Spin-1 Ising chain, with J₁, J₂, K₂, W, D and h

An infinite chain has spins S = 0 or ±1. The energy is the sum over i of w = J₁Sᵢ₋₁Sᵢ + J₂Sᵢ₋₂Sᵢ + K₂Sᵢ₋₂²Sᵢ² + WSᵢ₋₂Sᵢ₋₁Sᵢ + DSᵢ² − hSᵢ. Bound the least energy per site, E₀, over all sequences, for (J₁, J₂, K₂, W, D, h) = (6, 2, −2, −5, −7, 3), (5, 1, 5, 3, −1, 7) and (2, −3, 1, 2, 2, 5).

A sequence is a walk v → v′ on 9 states, the last two symbols, and w(x) is the cost of appending x. For any function u, u(v′) − u(v) telescopes, so E₀ ≥ min [w + u(v′) − u(v)] over all steps. Any cycle's mean cost is an upper bound, and the best u reaches the minimum mean cycle.

For (6, 2, −2, −5, −7, 3), no step is cheaper than appending + to −−, so E₀ ≥ −6 − 2 − 2 − 5 − 7 − 3 = −25. Let fₖ(v) = min [w + fₖ₋₁(v′)], with f₀ = 0, be the least cost of k steps from v.

v | w(+) | w(0) | w(−) | f₁ | f₂ | f₃ | f₄
++ | −9 | 0 | −9 | −9 | −20 | −41 | −56
+0 | −10 | 0 | −8 | −10 | −24 | −39 | −52
+− | −11 | 0 | −7 | −11 | −32 | −47 | −58
0+ | −4 | 0 | −10 | −10 | −21 | −42 | −57
00 | −10 | 0 | −4 | −10 | −20 | −35 | −52
0− | −16 | 0 | 2 | −16 | −31 | −42 | −63
−+ | −3 | 0 | −15 | −15 | −26 | −47 | −62
−0 | −14 | 0 | −4 | −14 | −24 | −35 | −56
−− | −25 | 0 | 7 | −25 | −40 | −51 | −72

Cutting the walk into free pieces of k steps gives E₀ ≥ min fₖ/k = −25, −20, −17, −18. Karp's algorithm finds the cycle (+−−), which gives E₀ ≤ −47/3, leaving gaps of 41%, 19%, 5.9%, 10%. Gaps are relative to the full range of the energy per site, from the minimum to the maximum mean cycle, 68/3. Take u = min [fₖ + (47/3)k] over k = 0 to 4. Then no excess Δ = w + u(v′) − u(v) + 47/3 is negative:

v | u | Δ(+) | Δ(0) | Δ(−)
++ | 0 | 20/3 | 47/3 | 6
+0 | 0 | 17/3 | 47/3 | 22/3
+− | −2/3 | 16/3 | 49/3 | 0
0+ | 0 | 35/3 | 47/3 | 5
00 | 0 | 17/3 | 47/3 | 34/3
0− | −1/3 | 0 | 16 | 26/3
−+ | 0 | 38/3 | 47/3 | 0
−0 | 0 | 5/3 | 47/3 | 34/3
−− | −28/3 | 0 | 25 | 68/3

Δ vanishes along −− → −+ → +− → −−, which repeats (+−−), so E₀ = (3K₂ + 3W + 3D + h − J₁ − J₂)/3 = −47/3. No other cycle ties. A cheapest fault, …(+−−) +−+−− (+−−)…, pays 16/3 on +− → −+. Now vary h ≥ 0 alone. As E₀ is concave, certificates at the crossings and limits (not shown) prove the whole table.

a ground state | E₀ | range
(+−−) | (h − 50)/3 | 0 ≤ h ≤ 8
(+) | −6 − h | h ≥ 8

For (5, 1, 5, 3, −1, 7), no step is cheaper than appending + to 0−, so E₀ ≥ −5 − 1 − 7 = −13.

v | w(+) | w(0) | w(−) | f₁ | f₂ | f₃ | f₄
++ | 6 | 0 | 2 | 0 | −8 | −10 | −11
+0 | −2 | 0 | 10 | −2 | −8 | −11 | −17
+− | −10 | 0 | 18 | −10 | −12 | −12 | −20
0+ | −3 | 0 | 1 | −3 | −9 | −11 | −13
00 | −8 | 0 | 6 | −8 | −11 | −17 | −19
0− | −13 | 0 | 11 | −13 | −15 | −15 | −23
−+ | −2 | 0 | 10 | −2 | −2 | −10 | −12
−0 | −4 | 0 | 12 | −4 | −8 | −13 | −17
−− | −6 | 0 | 14 | −6 | −8 | −8 | −16

So E₀ ≥ min fₖ/k = −13, −15/2, −17/3, −23/4. Karp's algorithm finds the cycle (+00+−), which gives E₀ ≤ −17/5, leaving gaps of 55%, 24%, 13%, 14%. Gaps are relative to the full range, 87/5. Take u = min [fₖ + (17/5)k] over k = 0 to 4. Then no excess Δ = w + u(v′) − u(v) + 17/5 is negative:

v | u | Δ(+) | Δ(0) | Δ(−)
++ | −6/5 | 47/5 | 6/5 | 0
+0 | −17/5 | 13/5 | 0 | 36/5
+− | −33/5 | 0 | 33/5 | 127/5
0+ | −11/5 | 7/5 | 11/5 | 0
00 | −34/5 | 0 | 17/5 | 33/5
0− | −48/5 | 0 | 48/5 | 107/5
−+ | 0 | 1/5 | 0 | 34/5
−0 | −17/5 | 3/5 | 0 | 46/5
−− | −13/5 | 0 | 13/5 | 87/5

Δ vanishes along +− → −+ → +0 → 00 → 0+ → +−, which repeats (+00+−), so E₀ = (J₂ + K₂ + 3D − 2J₁ − W − h)/5 = −17/5. No other cycle ties. A cheapest fault, …(+00+−) ++− (+00+−)…, pays 1/5 on −+ → ++. Now vary h ≥ 0 alone.

a ground state | E₀ | range
(+00+−) | (−10 − h)/5 | 0 ≤ h ≤ 15/2
(++−) | (−3 − h)/3 | 15/2 ≤ h ≤ 21/2
(++00) | (3 − 2h)/4 | 21/2 ≤ h ≤ 27/2
(++0) | (9 − 2h)/3 | 27/2 ≤ h ≤ 30
(+) | 13 − h | h ≥ 30

For (2, −3, 1, 2, 2, 5), no step is cheaper than appending + to +−, so E₀ ≥ −2 − 3 + 1 − 2 + 2 − 5 = −9.

v | w(+) | w(0) | w(−) | f₁ | f₂ | f₃ | f₄
++ | −1 | 0 | 7 | −1 | −5 | −6 | −10
+0 | −5 | 0 | 11 | −5 | −6 | −10 | −11
+− | −9 | 0 | 15 | −9 | −9 | −14 | −15
0+ | −1 | 0 | 5 | −1 | −5 | −6 | −10
00 | −3 | 0 | 7 | −3 | −4 | −8 | −9
0− | −5 | 0 | 9 | −5 | −5 | −10 | −11
−+ | 1 | 0 | 5 | 0 | −5 | −6 | −10
−0 | 1 | 0 | 5 | 0 | −3 | −4 | −8
−− | 1 | 0 | 5 | 0 | 0 | −4 | −5

So E₀ ≥ min fₖ/k = −9, −9/2, −14/3, −15/4. Karp's algorithm finds the cycle (+0), which gives E₀ ≤ −5/2, leaving gaps of 68%, 21%, 23%, 13%. Gaps are relative to the full range, 19/2. Take u = min [fₖ + (5/2)k] over k = 0 to 4. Then no excess Δ = w + u(v′) − u(v) + 5/2 is negative:

v | u | Δ(+) | Δ(0) | Δ(−)
++ | 0 | 3/2 | 0 | 3
+0 | −5/2 | 0 | 9/2 | 27/2
+− | −13/2 | 0 | 9 | 24
0+ | 0 | 3/2 | 0 | 1
00 | −1/2 | 0 | 5/2 | 15/2
0− | −5/2 | 0 | 5 | 14
−+ | 0 | 7/2 | 0 | 1
−0 | 0 | 7/2 | 2 | 5
−− | 0 | 7/2 | 5/2 | 15/2

Δ vanishes along +0 → 0+ → +0, which repeats (+0), so E₀ = (J₂ + K₂ + D − h)/2 = −5/2. No other cycle ties. A cheapest fault, …(+0) +−+0 (+0)…, pays 1 on 0+ → +−. Now vary h ≥ 0 alone.

a ground state | E₀ | range
(+−) | −2 | 0 ≤ h ≤ 4
(+0) | −h/2 | 4 ≤ h ≤ 8
(+) | 4 − h | h ≥ 8